The cost of spin 10 in Ta³⁷⁺

In atomic units and in the continuum, 36 electrons around a fixed charge 73 have H = Σ (pᵢ²/2 − 73/rᵢ) + Σ 1/rᵢⱼ, with 630 pairs. E is the lowest energy, and E′ the lowest with 28 spins up and 8 down (total spin at least 10). Bound Δ = E′ − E.

Final and intermediate bounds are rounded outwards (lower ones down, upper ones up), with their coefficients rounded in the safe direction. Percentages come from the printed numbers.

1. Bare shells. Each spin has n² places at −5329/(2n²). Freely filled, the shells hold 2, 8, 18, 8. At spin 10 they hold 1, 4, 9, 14 up and 1, 4, 3 down. Without repulsion,
E ≥ −(5329/2)·(2 + 8/4 + 18/9 + 8/16) = −69277/4 ≥ −17320,
E′ ≥ −(5329/2)·(2 + 8/4 + 12/9 + 14/16) = −794021/48 ≥ −16543.

2. Screened shells. Let v = δ/(e^(δr) − 1). Lowering the centrifugal 1/r² to v² + δv makes −73v solvable (Eckart), with levels −(73/n − nδ/2)²/2 for all ℓ < n. Once n²δ ≥ 146 a level counts as 0, which is higher. The two fillings give at least
S = −(73 − δ/2)² − 4(73/2 − δ)² − 9(73/3 − 3δ/2)² = −15987 + 1022δ − 49δ²/2, if δ ≥ 73/8, which unbinds n = 4 and leaves 8 of the 36 at zero energy;
S′ = −(73 − δ/2)² − 4(73/2 − δ)² − 6(73/3 − 3δ/2)² − 7(73/4 − 2δ)² = −794021/48 + 1314δ − 183δ²/4.
A cloud with potential Q(1/r − v) turns p²/2 − 73/r into Q/73 of the screened operator plus 1 − Q/73 of the bare one, and each is filled separately.

3. Onsager's inequality. The kernel (1 − e^(−μr))/r < 1/r is positive definite, and completing its square about a potential u(r)/r with u(0) = 0 gives Σ 1/rᵢⱼ ≥ Σ u(rᵢ)/rᵢ − ½∫(u′² + u″²/μ²)dr − 18μ. For u = Q(1 − rv) the integral term is Q²(δ + δ³/(5μ²))(15 − π²)/36, and (15 − π²)/36 < 1/7. Here and below, the rows show each energy's best Q from a scan of integers, and one other.
Q = 36, μ = 1.6δ: E ≥ (36/73)S − (37/73)·17320 − (1296/7 + 1296/(35·1.6²) + 36·1.6/2)δ ≥ −16663 + 275.5δ − 12.09δ², at least −15096 for δ = 11.
Q = 39, μ = 1.7δ: E ≥ (39/73)S − (34/73)·17320 − (1521/7 + 1521/(35·1.7²) + 36·1.7/2)δ ≥ −16608 + 283.0δ − 13.09δ², at least −15079 for δ = 11.
Q = 36, μ = 1.6δ: E′ ≥ (36/73)S′ − (37/73)·16543 − (1296/7 + 1296/(35·1.6²) + 36·1.6/2)δ ≥ −16543 + 419.5δ − 22.57δ², at least −14594 for δ = 9.3.
Q = 41, μ = 1.7δ: E′ ≥ (41/73)S′ − (32/73)·16543 − (1681/7 + 1681/(35·1.7²) + 36·1.7/2)δ ≥ −16543 + 450.6δ − 25.70δ², at least −14568 for δ = 8.8.

4. Trial states. For this bound, take the fillings 1s² 2p⁶ 2s² 3d¹⁰ 3s² 3p⁶ 4f⁸ and 1s² 2p⁶ 2s² 3d⁸ 3s¹ 3p³ 4f⁷ 4s¹ 4p³ 4d³, which needn't be the atom's own. Average over determinants and drop exchange. By Newton's theorem each pair repels by at most ⟨1/r⟩ of its later member, so each subshell sees a point charge Z* and can be hydrogenic. Within a nodeless one there is a further factor 1 − C(4n, 2n)/16ⁿ, at most 5/8 for 1s, 0.73 for 2p, 0.78 for 3d and 0.81 for 4f. Some combination of hydrogenic 3d and 4d is orthogonal to the 3d already chosen, and serves as 4d with energy at most −Z*²/32; likewise for 2s, 3s, 3p, 4s and 4p.
1s²: Z* = 73 − 5/16 = 72.6875, energy −2·72.6875²/2 ≤ −5283
2p⁶: Z* = 73 − 2 − 2.5·0.73 = 69.175, energy −6·69.175²/8 ≤ −3588
2s²: Z* = 73 − 8 − 0.5 = 64.5, energy −2·64.5²/8 ≤ −1040
3d¹⁰: Z* = 73 − 10 − 4.5·0.78 = 59.49, energy −10·59.49²/18 ≤ −1966
3s²: Z* = 73 − 20 − 0.5 = 52.5, energy −2·52.5²/18 ≤ −306
3p⁶: Z* = 73 − 22 − 2.5 = 48.5, energy −6·48.5²/18 ≤ −784
4f⁸: Z* = 73 − 28 − 3.5·0.81 = 42.165, energy −8·42.165²/32 ≤ −444
The sum gives E ≤ −13411.
1s²: Z* = 73 − 5/16 = 72.6875, energy −2·72.6875²/2 ≤ −5283
2p⁶: Z* = 73 − 2 − 2.5·0.73 = 69.175, energy −6·69.175²/8 ≤ −3588
2s²: Z* = 73 − 8 − 0.5 = 64.5, energy −2·64.5²/8 ≤ −1040
3d⁸ (5↑, 3↓): Z* = 73 − 10 − 3.5·0.78 = 60.27, energy −8·60.27²/18 ≤ −1614
3s¹ (1↑, 0↓): Z* = 73 − 18 = 55, energy −55²/18 ≤ −168
3p³ (3↑, 0↓): Z* = 73 − 19 − 1 = 53, energy −3·53²/18 ≤ −468
4f⁷ (7↑, 0↓): Z* = 73 − 22 − 3·0.81 = 48.57, energy −7·48.57²/32 ≤ −516
4s¹ (1↑, 0↓): Z* = 73 − 29 = 44, energy −44²/32 ≤ −60
4p³ (3↑, 0↓): Z* = 73 − 30 − 1 = 42, energy −3·42²/32 ≤ −165
4d³ (3↑, 0↓): Z* = 73 − 33 − 1 = 39, energy −3·39²/32 ≤ −142
The sum gives E′ ≤ −13044.

Result: Δ ≥ 13411 − 14568 = −1157 and Δ ≤ 15079 − 13044 = 2035. The first says less than the trivial Δ ≥ 0, so these bounds don't exclude spin 10 from the ground state. The interval from 0 to 2035 is 262% as wide as the bare value of Δ, which step 1 puts at 17320 − 16543 = 777. A numerical mean field gives −13992 and −13528, so Δ ≈ 464 (uncertified).

Second case. The cost of spin 10 in Pt⁴²⁺. 36 electrons around a fixed charge 78 have H = Σ (pᵢ²/2 − 78/rᵢ) + Σ 1/rᵢⱼ, with 630 pairs.

1. Bare shells. Each spin has n² places at −3042/n². Freely filled, the shells hold 2, 8, 18, 8. At spin 10 they hold 1, 4, 9, 14 up and 1, 4, 3 down. Without repulsion,
E ≥ −3042·(2 + 8/4 + 18/9 + 8/16) = −19773,
E′ ≥ −3042·(2 + 8/4 + 12/9 + 14/16) = −75543/4 ≥ −18886.

2. Screened shells. The two fillings give at least
S = −(78 − δ/2)² − 4(39 − δ)² − 9(26 − 3δ/2)² = −18252 + 1092δ − 49δ²/2, if δ ≥ 39/4, which unbinds n = 4 and leaves 8 of the 36 at zero energy;
S′ = −(78 − δ/2)² − 4(39 − δ)² − 6(26 − 3δ/2)² − 7(39/2 − 2δ)² = −75543/4 + 1404δ − 183δ²/4.

3. Onsager's inequality. The kernel (1 − e^(−μr))/r < 1/r is positive definite, and completing its square about a potential u(r)/r with u(0) = 0 gives Σ 1/rᵢⱼ ≥ Σ u(rᵢ)/rᵢ − ½∫(u′² + u″²/μ²)dr − 18μ.
Q = 36, μ = 1.6δ: E ≥ (6/13)S − (7/13)·19773 − (1296/7 + 1296/(35·1.6²) + 36·1.6/2)δ ≥ −19071 + 275.5δ − 11.31δ², at least −17394 for δ = 12.
Q = 40, μ = 1.7δ: E ≥ (20/39)S − (19/39)·19773 − (1600/7 + 1600/(35·1.7²) + 36·1.7/2)δ ≥ −18993 + 285.0δ − 12.57δ², at least −17379 for δ = 11.
Q = 36, μ = 1.6δ: E′ ≥ (6/13)S′ − (7/13)·18886 − (1296/7 + 1296/(35·1.6²) + 36·1.6/2)δ ≥ −18886 + 419.5δ − 21.12δ², at least −16803 for δ = 9.9.
Q = 41, μ = 1.7δ: E′ ≥ (41/78)S′ − (37/78)·18886 − (1681/7 + 1681/(35·1.7²) + 36·1.7/2)δ ≥ −18886 + 450.6δ − 24.05δ², at least −16776 for δ = 9.4.

4. Trial states.
1s²: Z* = 78 − 5/16 = 77.6875, energy −2·77.6875²/2 ≤ −6035
2p⁶: Z* = 78 − 2 − 2.5·0.73 = 74.175, energy −6·74.175²/8 ≤ −4126
2s²: Z* = 78 − 8 − 0.5 = 69.5, energy −2·69.5²/8 ≤ −1207
3d¹⁰: Z* = 78 − 10 − 4.5·0.78 = 64.49, energy −10·64.49²/18 ≤ −2310
3s²: Z* = 78 − 20 − 0.5 = 57.5, energy −2·57.5²/18 ≤ −367
3p⁶: Z* = 78 − 22 − 2.5 = 53.5, energy −6·53.5²/18 ≤ −954
4f⁸: Z* = 78 − 28 − 3.5·0.81 = 47.165, energy −8·47.165²/32 ≤ −556
The sum gives E ≤ −15555.
1s²: Z* = 78 − 5/16 = 77.6875, energy −2·77.6875²/2 ≤ −6035
2p⁶: Z* = 78 − 2 − 2.5·0.73 = 74.175, energy −6·74.175²/8 ≤ −4126
2s²: Z* = 78 − 8 − 0.5 = 69.5, energy −2·69.5²/8 ≤ −1207
3d⁸ (5↑, 3↓): Z* = 78 − 10 − 3.5·0.78 = 65.27, energy −8·65.27²/18 ≤ −1893
3s¹ (1↑, 0↓): Z* = 78 − 18 = 60, energy −60²/18 = −200
3p³ (3↑, 0↓): Z* = 78 − 19 − 1 = 58, energy −3·58²/18 ≤ −560
4f⁷ (7↑, 0↓): Z* = 78 − 22 − 3·0.81 = 53.57, energy −7·53.57²/32 ≤ −627
4s¹ (1↑, 0↓): Z* = 78 − 29 = 49, energy −49²/32 ≤ −75
4p³ (3↑, 0↓): Z* = 78 − 30 − 1 = 47, energy −3·47²/32 ≤ −207
4d³ (3↑, 0↓): Z* = 78 − 33 − 1 = 44, energy −3·44²/32 ≤ −181
The sum gives E′ ≤ −15111.

Result: Δ ≥ 15555 − 16776 = −1221 and Δ ≤ 17379 − 15111 = 2268. The first says less than the trivial Δ ≥ 0, so these bounds don't exclude spin 10 from the ground state. The interval from 0 to 2268 is 256% as wide as the bare value of Δ, which step 1 puts at 19773 − 18886 = 887. A numerical mean field gives −16195 and −15643, so Δ ≈ 552 (uncertified).